The terms of spin 1/2 of g¹⁵ with a reversed quadrupole force: a test of Hund's first rule by pair counting

15 electrons occupy the 18 states of one l = 4 shell, without spin–orbit coupling. With n_λ the number of pairs of orbital angular momentum λ,
H = 79 n₀ − 100 n₁ − 46 n₂ − 53 n₃ + 23 n₄ + 31 n₅ + 72 n₆ − 2 n₇ − 38 n₈,
scaled and rounded from Coulomb repulsion on a sphere's surface, with the monopole part dropped and the quadrupole part reversed. Bound E, the lowest of the 20 terms of spin 1/2, and compare it with the term that Hund's rules pick.

Bounds are rounded outwards (lower ones down, upper ones up), and the distance to Hund's term down. Gaps and percentages come from the printed numbers.

Hund's term ⁴M occurs once and contains the determinant with m = 4, …, −4 up and m = 4, 3, 2, 1, 0, −1 down. That has n₀ = 2/3, n₁ = 6, n₂ = 10/3, n₃ = 14, n₄ = 6, n₅ = 295/13, n₆ = 26/3, n₇ = 420/13 and n₈ = 34/3, so E(⁴M) ≈ −472.49. Likewise m = 4, 3, 2, 1, 0, −1, −2, −3 up and m = 4, 3, 2, 1, 0, −1, −2 down is a ²O state with n₀ = 2/3, n₁ = 6, n₂ = 10/3, n₃ = 14, n₄ = 6, n₅ = 22, n₆ = 26/3, n₇ = 63/2 and n₈ = 77/6, so E ≤ −549.3.

Minimizing ⟨H⟩ over mean n_λ ≥ 0, under conditions that every state obeys, bounds E from below. Of the 105 pairs, spin 1/2 makes Y = n₁ + n₃ + n₅ + n₇ = S(S + 1)/2 + 3·15·13/8 = 147/2 triplets. So E ≥ −8799.0, at n₁ = 147/2 and n₂ = 63/2. The squares of the charge and spin multipoles of rank k ≤ 8 can't be negative: G_k = 15 + 2 Σ R_k n_λ ≥ 0 and G′_k = 45 + 2 (Σ_(λ odd) − 3 Σ_(λ even)) R_k n_λ ≥ 0, with the 6j symbol R_k = 9(−1)^λ{4 4 λ; 4 4 k}. The three holes form pairs too. In a channel of w = 2λ + 1 (singlet) or 3(2λ + 1) (triplet) states, reordering the operators counts h_λ = n_λ + w(1 − 2·15/18) ≥ 0 of them, so n₀ ≥ 2/3, n₁ ≥ 6, n₂ ≥ 10/3, n₃ ≥ 14, n₄ ≥ 6, n₅ ≥ 22, n₆ ≥ 26/3, n₇ ≥ 30 and n₈ ≥ 34/3. With v particles unpaired (the seniority), the quasi-spin Casimir gives n₀ = (15 − v)(5 − v)/36. The levels divide into 1 with v = 1 and 19 with v = 3, so n₀ ≤ 14/9.

Each step imposes the violated condition that raises the bound most. Only the closest runners-up are named, and bounds come from the unrounded minima.
1. G′₈ = 45 − (72930 n₀ + 19448 n₁ + 37128 n₂ + 6188 n₃ + 7140 n₄ + 680 n₅ + 408 n₆ + 17 n₇ + 3 n₈)/12155 is −169 there. Imposing G′₈ ≥ 0 gives E ≥ −5418.9, at n₁ ≈ 6.94, n₃ ≈ 66.56 and n₈ = 63/2. In its place, G₈ (which was −71) would give −5760.5, G₁ (which was −178) would give −5852.0 and n₇ ≥ 30 would give −5859.0.
2. G′₁ = 45 + (60 n₀ − 19 n₁ + 51 n₂ − 14 n₃ + 30 n₄ − 5 n₅ − 3 n₆ + 8 n₇ − 48 n₈)/10 is −213 there. Imposing G′₁ ≥ 0 gives E ≥ −3047.4, at n₃ ≈ 61.37, n₄ ≈ 23.39, n₇ = 376/31 and n₈ ≈ 8.11. In its place, G₈ (which was −30) would give −3652.9, n₅ ≥ 22 would give −4000.4 and n₆ ≥ 26/3 would give −4453.1.
3. Imposing n₅ ≥ 22 gives E ≥ −1889.9, at n₁ ≈ 2.92, n₃ ≈ 48.58, n₄ ≈ 24.46, n₅ = 22 and n₈ ≈ 7.04. In its place, G₄ (which was −62) would give −2524.6.
4. Imposing n₆ ≥ 26/3 gives E ≥ −1342.6, at n₁ ≈ 5.26, n₃ ≈ 46.24, n₄ ≈ 19.61, n₅ = 22, n₆ = 26/3 and n₈ ≈ 3.23. In its place, G₁ (which was −83) would give −1641.2.
5. G₁ = 15 − (20 n₀ + 19 n₁ + 17 n₂ + 14 n₃ + 10 n₄ + 5 n₅ − n₆ − 8 n₇ − 16 n₈)/10 is −84.3 there. Imposing G₁ ≥ 0 gives E ≥ −1088.3, at n₁ ≈ 3.65, n₂ = 299/33, n₃ ≈ 19.47, n₅ = 22, n₆ = 26/3, n₇ ≈ 28.38 and n₈ = 303/22. In its place, n₇ ≥ 30 would give −1097.8.
6. Imposing n₀ ≥ 2/3 gives E ≥ −939.9, at n₀ = 2/3, n₁ ≈ 1.83, n₂ = 25/3, n₃ ≈ 21.71, n₅ = 22, n₆ = 26/3, n₇ ≈ 27.96 and n₈ = 83/6. In its place, G′₅ (which was −15) would give −1005.8.
7. Imposing n₄ ≥ 6 gives E ≥ −932.3, at n₀ = 2/3, n₁ ≈ 13.02, n₂ = 119/33, n₃ ≈ 7.97, n₄ = 6, n₅ = 22, n₆ = 26/3, n₇ ≈ 30.50 and n₈ = 829/66. In its place, G₆ (which was −3.4) would give −932.6.
8. G₈ = 15 + (24310 n₀ − 19448 n₁ + 12376 n₂ − 6188 n₃ + 2380 n₄ − 680 n₅ + 136 n₆ − 17 n₇ + n₈)/12155 is −4.89 there. Imposing G₈ ≥ 0 gives E ≥ −754.9, at n₀ = 2/3, n₁ ≈ 8.01, n₂ = 119/33, n₃ ≈ 14.12, n₄ = 6, n₅ = 22, n₆ = 26/3, n₇ ≈ 29.37 and n₈ = 829/66. In its place, n₃ ≥ 14 would give −758.5.
9. Imposing n₇ ≥ 30 gives E ≥ −753.6, at n₀ = 2/3, n₁ ≈ 8.61, n₂ ≈ 3.94, n₃ ≈ 12.89, n₄ = 6, n₅ = 22, n₆ = 26/3, n₇ = 30 and n₈ ≈ 12.23.
10. Imposing n₃ ≥ 14 gives E ≥ −702.6, at n₀ = 2/3, n₁ = 15/2, n₂ = 271/66, n₃ = 14, n₄ = 6, n₅ = 22, n₆ = 26/3, n₇ = 30 and n₈ = 398/33. In its place, G₃ (which was −1.0) would give −734.1.
Now all 26 hold. The linear program's multipliers give a certificate, in which no term after the first is negative in this sector. Using Σ n_λ = 105,
H = −23183/33 + (4211/33) h₅ + (1250/11) h₆ + (80/33) G₁ + (1383/11) h₀ + (2221/33) h₄ + (1006/11) h₇ + (1511/33) h₃ − (1766/33) (Y − 147/2) ≥ −23183/33.

The best S = 1/2 vector in 28 determinants, with n_λ ≈ 0.73, 7.27, 3.74, 14.18, 6.08, 22.00, 8.68, 30.05, 12.28, gives E ≤ −672.4. Its excess of 30.2 over −702.6 comes from the certificate's terms (multiplier times value in the unrounded state), led by (1383/11)·0.0646 for h₀ (27%), (1511/33)·0.175 for h₃ (27%), (2221/33)·0.0795 for h₄ (18%), (1006/11)·0.0508 for h₇ (15%) and (80/33)·1.00 for G₁ (8%). The linear program (7 ms) leaves a gap of 15% of 199.9, that vector's distance to ⁴M. For O cubic in the fermion operators, O†O + OO† ≥ 0 has no three-body part. These T1 and T2 conditions (0.1 s) don't change the figure.
So −230.2 ≤ E − E(⁴M) ≤ −199.9. The trial state proves that ⁴M isn't the ground term.

Lower and upper bounds on the lowest term of each spin, measured from ⁴M:
S | how many | linear program | + T1, T2 | at most
3/2 | 8 | −206.0 | −196.2 | −163.1
1/2 | 20 | −230.2 | −230.2 | −199.9
The ground state has S = 1/2, and a change of spin costs at least 3.7.